Casimir bounds for Mn₅ as a centred tetrahedron

All 5 sites are Mn²⁺ (s = 5/2). H = Σ J Sᵢ·Sⱼ over 10 bonds (model values, cm⁻¹):
J = 6 on 1–2, 1–3, 1–4, 2–3, 2–4, 3–4
J = 1 on 1–5, 2–5, 3–5, 4–5
Bound E₀, the lowest of its 7776 energies, by splitting H into solvable pieces.

Bounds are rounded outwards (lower ones down, upper ones up). Gaps come from the printed bounds.

If H is a sum of pieces, E₀ is at least the sum of their lowest eigenvalues. S(A) sums the spins on the sites A, so S(A)² = Σ s(s+1) + 2Σ Sᵢ·Sⱼ. Two such spins of sizes a and b, coupled to c (written a ⊗ b → c), have S(A)·S(B) = [c(c+1) − a(a+1) − b(b+1)]/2. Images are under the 24 symmetries generated by (3 4), (1 2) and (2 3).

Minimizing each bond, E₀ ≥ −6×6×(5/2)×(5/2 + 1) − 4×(5/2)×(5/2 + 1) = −350. That would need S₁·S(2,3,4,5) = −4×8.75 = −35, below its minimum −27.5.

A star is a site with some of its neighbours. A linear program shares the couplings among stars:
  S₁·S(2,3,4,5) ≥ −(5/2)×(10 + 1) = −27.5; likewise S₂·S(1,3,4,5), S₃·S(1,2,4,5) and S₄·S(1,2,3,5)
  2 S₁·S(2,3,4) ≥ −2×(5/2)×(15/2 + 1) = −42.5; likewise S₂·S(1,3,4), S₃·S(1,2,4) and S₄·S(1,2,3)
Pairs in several pieces get their full J: 2×2 + 2×1 = 6 on 1–2 (and pairs equivalent by symmetry). So E₀ ≥ −4×27.5 − 4×42.5 = −280. No weights do better: ⟨Sᵢ·Sⱼ⟩ = −85/12 on 1–2, 1–3, 1–4, 2–3, 2–4, 3–4; −6.25 on 1–5, 2–5, 3–5, 4–5 obeys all such inequalities at this energy. But it makes S(1…5)² = 43.75 + 2×(−6×85/12 − 4×6.25) = −91.25, below its minimum 0.75.

Adding cliques:
  0.5 S(1…5)² ≥ 0.5×(1/2)×(3/2) = 0.375
  2.5 S(1,2,3,4)² ≥ 0
Pairs in several pieces get their full J: 5 + 1 = 6 on 1–2. Subtract the squares' s(s+1) terms, 12.5×8.75 = 109.375. So E₀ ≥ 0.375 − 109.375 = −109. Bicliques such as S(1,2)·S(3,4,5) gain nothing.

S(A)², S(B)² and S(A)·S(B) commute, so mixed pieces are solvable too, bonded or not:
  S₅·S(1,2,3,4) + 3 S(1,2,3,4)² is least at 5/2 ⊗ 0 → 5/2: 0 + 3×0 = 0
Subtract the squares' s(s+1) terms, 12×8.75 = 105. So E₀ ≥ −105.

Any state's mean energy bounds E₀ from above. A collinear state with 2, 3 down frustrates 1–4, 1–5, 2–3, 4–5 and gives −4×37.5 − 2×6.25 + 2×6.25 + 2×37.5 = −75. In a coupled state Sᵢ acts as gᵢS(A) (projection theorem), with g = 1 at first. Joining A to B adds the energy K times the product S(A)·S(B), where K = Σ J gᵢgⱼ over the bonds between them:
  Align S(1,4) to 5: g = 1/2, inner bonds 6×6.25 = 37.5.
  Align S(2,3) to 5: g = 1/2, inner bonds 6×6.25 = 37.5.
  S(1,4) with S(2,3), 5 ⊗ 5 → 0: product (0 − 30 − 30)/2 = −30, K = 4×6×(1/2)×(1/2) = 6, energy −180.
So E₀ ≤ 2×37.5 − 180 = −105, with S = 5/2 carried by S₅.

method | certified E₀ | relative gap to −105.00
10 bonds | ≥ −350.00 | 233%
+ 55 stars | ≥ −280.00 | 167%
+ 16 cliques | ≥ −109.00 | 3.8%
+ 25 bicliques | ≥ −109.00 | 3.8%
1 piece as above | ≥ −105.00 | 0
SDP, ⟨O†O⟩ ≥ 0 for O linear in the spins (2 moments, <0.1 s) | ≥ −105.73 | 0.70%
SDP, O quadratic (9 moments, <0.1 s) | ≥ −105.021 | 0.020%
collinear | ≤ −75.00 | 29%
coupled | ≤ −105.00 | 0

The bounds meet: E₀ = −105 cm⁻¹ exactly, and the coupled state minimizes every piece of the last split at once.